Ising model on the rock-salt lattice, with J₁, J₂′ and J₃

The infinite rock-salt lattice consists of the integer points (x, y, z), of type A where x + y + z is even and B where it is odd, with metric R² = x² + y² + z². Each site has a spin σ = ±1, and H = Σ J σᵢσⱼ, counting each pair once, with couplings labelled by symmetry class.

class | R² | example | pairs per site
1 | 1 | (0,0,0) to (1,0,0), A–B | 3
2′ | 2 | (1,0,0) to (0,1,0), B–B | 3
3 | 3 | (0,0,0) to (1,1,1), A–B | 4

Bound the ground-state energy per site, E₀, for (J₁, J₂′, J₃) = (6, 5, 1), (3, −1, −1), (−3, 2, −1) and (3, 1, −1).

With spatial averages C = ⟨σᵢσⱼ⟩, the energy per site is E = 3J₁C₁ + 3J₂′C₂′ + 4J₃C₃. An inequality that holds in every state of a small cluster can be averaged over all the cluster's symmetry images. That makes it a linear constraint on these moments in any configuration, periodic or not. Below, a, b, c, … are the values on a cluster's sites, in order, and brackets give the classes of their pairs. Each step adds a constraint that the last optimum violates, and minimizes E again. The steps were picked from a wider search, with the final certificate known.

For (6, 5, 1), E = 18C₁ + 15C₂′ + 4C₃. Term by term, E ≥ −37 at the moments (C₁, C₂′, C₃) = (−1, −1, −1).
On the right triangle a (0,0,0), b (1,0,0), c (0,1,0) [ab, ac in class 1; bc in 2′], ⟨(a+b+c)²⟩ = 3 + 4C₁ + 2C₂′ ≥ 1, as the sum is odd, so L₁ = 1 + 2C₁ + C₂′ ≥ 0. It was −2 at the last optimum; now linear programming gives E ≥ −19 at (0, −1, −1).
On the right triangle a (0,0,0), b (1,0,0), c (1,1,1) [ab in 1; bc in 2′; ac in 3], (a+b+c)² ≥ 1 gives L₂ = 1 + C₁ + C₂′ + C₃ ≥ 0. It was −1; now E ≥ −15 at (0, −1, 0).
On (1,0,0), (0,1,0), (0,0,1) [all pairs in class 2′], (a+b+c)² ≥ 1 gives L₃ = 1 + 3C₂′ ≥ 0. It was −2; now E ≥ −37/3 at (−1/3, −1/3, −1/3).
On a (0,0,0), b (1,0,0), c (0,1,0), d (0,0,1), e (1,1,1) [ab, ac, ad in 1; bc, bd, be, cd, ce, de in 2′; ae in 3], ⟨(a+b+c+d+e)²⟩ = 5 + 6C₁ + 12C₂′ + 2C₃ ≥ 1, so L₄ = 2 + 3C₁ + 6C₂′ + C₃ ≥ 0. It was −4/3; now E ≥ −11 at (−1/2, 0, −1/2).
The certificate is E + 11 = 6L₁ + 3L₂ + L₄, in which no term is negative. From above, a search of periodic cells suggests σ = −1 only at (1,0,0), (0,1,0), (0,0,1), with periods (2,0,0), (0,2,0), (0,0,2) (8-site cell). Per cell 18 of 24, 12 of 24 and 24 of 32 pairs are antiparallel, which matches the optimum, so E₀ = −11.
Relative to the ordering energy (a uniformly random configuration’s energy minus this one’s), 11, the gap went 236%, 73%, 36%, 12%, 0, and dropping one constraint reopens it to 44% (L₁), 12% (L₂) or 12% (L₄). For general couplings the multipliers are (15J₁ − 6J₂′ − 12J₃)/8 on L₁, (3J₁ − 6J₂′ + 36J₃)/8 on L₂ and (6J₂′ − 3J₁ − 4J₃)/8 on L₄. Varying J₃ alone, the proof holds for 1/3 ≤ J₃ ≤ 3. Below 1/3 the structure is beaten by σ = −1 only where x + z ≡ 0 mod 2 (4-site cell), with moments (−1/3, −1/3, 1). Above 3 it is beaten by σ = −1 on type A and σ = +1 on type B, with moments (−1, 1, −1).

For (3, −1, −1), E = 9C₁ − 3C₂′ − 4C₃. With L₁ to L₄, E ≥ −16 at (−1, 1, 1).
On the sites of L₂, (a+b−c)² ≥ 1 gives L₅ = 1 + C₁ − C₂′ − C₃ ≥ 0. It was −2; now E ≥ −8 at (−1, 1, −1).
The certificate is E + 8 = L₁ + 4L₅ + 3(1 + C₁). Take σ = −1 on type A and σ = +1 on type B. Per cell 6 of 6, 0 of 6 and 8 of 8 pairs are antiparallel, which matches the optimum, so E₀ = −8.
Relative to the ordering energy, 8, the gap went 100%, 0, and dropping one constraint reopens it to 10% (L₁) or 100% (L₅). For general couplings the multipliers are 3J₂′ − 4J₃ on L₁, −4J₃ on L₅ and 3J₁ − 6J₂′ + 12J₃ on (1 + C₁). Varying J₂′ alone, the proof holds for −4/3 ≤ J₂′ ≤ −1/2. Above −1/2 the structure is beaten by σ = −1 only where x + z ≡ 0 mod 2 (4-site cell), with moments (−1/3, −1/3, 1).

For (−3, 2, −1), E = −9C₁ + 6C₂′ − 4C₃. With L₁ to L₅, E ≥ −15 at (1, −1/3, 1).
On the sites of L₁, (b+c−a)² ≥ 1 gives L₆ = 1 − 2C₁ + C₂′ ≥ 0. It was −4/3; now E ≥ −9 at (1/3, −1/3, 1).
On the sites of L₂, (b+c−a)² ≥ 1 gives L₇ = 1 − C₁ + C₂′ − C₃ ≥ 0. It was −2/3; now E ≥ −7 at (1, 1, 1).
The certificate is E + 7 = 3L₆ + 3L₇ + (1 − C₃). Take σ = +1 everywhere. Per cell 0 of 6, 0 of 6 and 0 of 8 pairs are antiparallel, which matches the optimum, so E₀ = −7.
Relative to the ordering energy, 7, the gap went 114%, 29%, 0, and dropping one constraint reopens it to 38% (L₆) or 29% (L₇). As C₂′ = 1 − L₆ + 2L₇ − 2(1 − C₃), and C₂′ ≤ 1 always, any configuration within ε of E₀ has 1 − 2ε ≤ C₂′ ≤ 1.

For (3, 1, −1), E = 9C₁ + 3C₂′ − 4C₃. With L₁ to L₇, E ≥ −8 at (−1/3, −1/3, 1).
The certificate is E + 8 = 4L₁ + L₅ + 3(1 − C₃). Take σ = −1 only where x + z ≡ 0 mod 2 (4-site cell). Per cell 8 of 12, 8 of 12 and 0 of 16 pairs are antiparallel, which matches the optimum, so E₀ = −8.
Relative to the ordering energy, 8, dropping one constraint reopens the gap to 25% (L₅). Dropping just L₁ costs nothing. The simpler choice of σ = −1 on type A and σ = +1 on type B has moments (−1, 1, −1), so the certificate's nonzero term is 1 − C₃ = 2, and it lies 3·2 = 6 above the lower bound.

The searches whose results were kept took 1 s.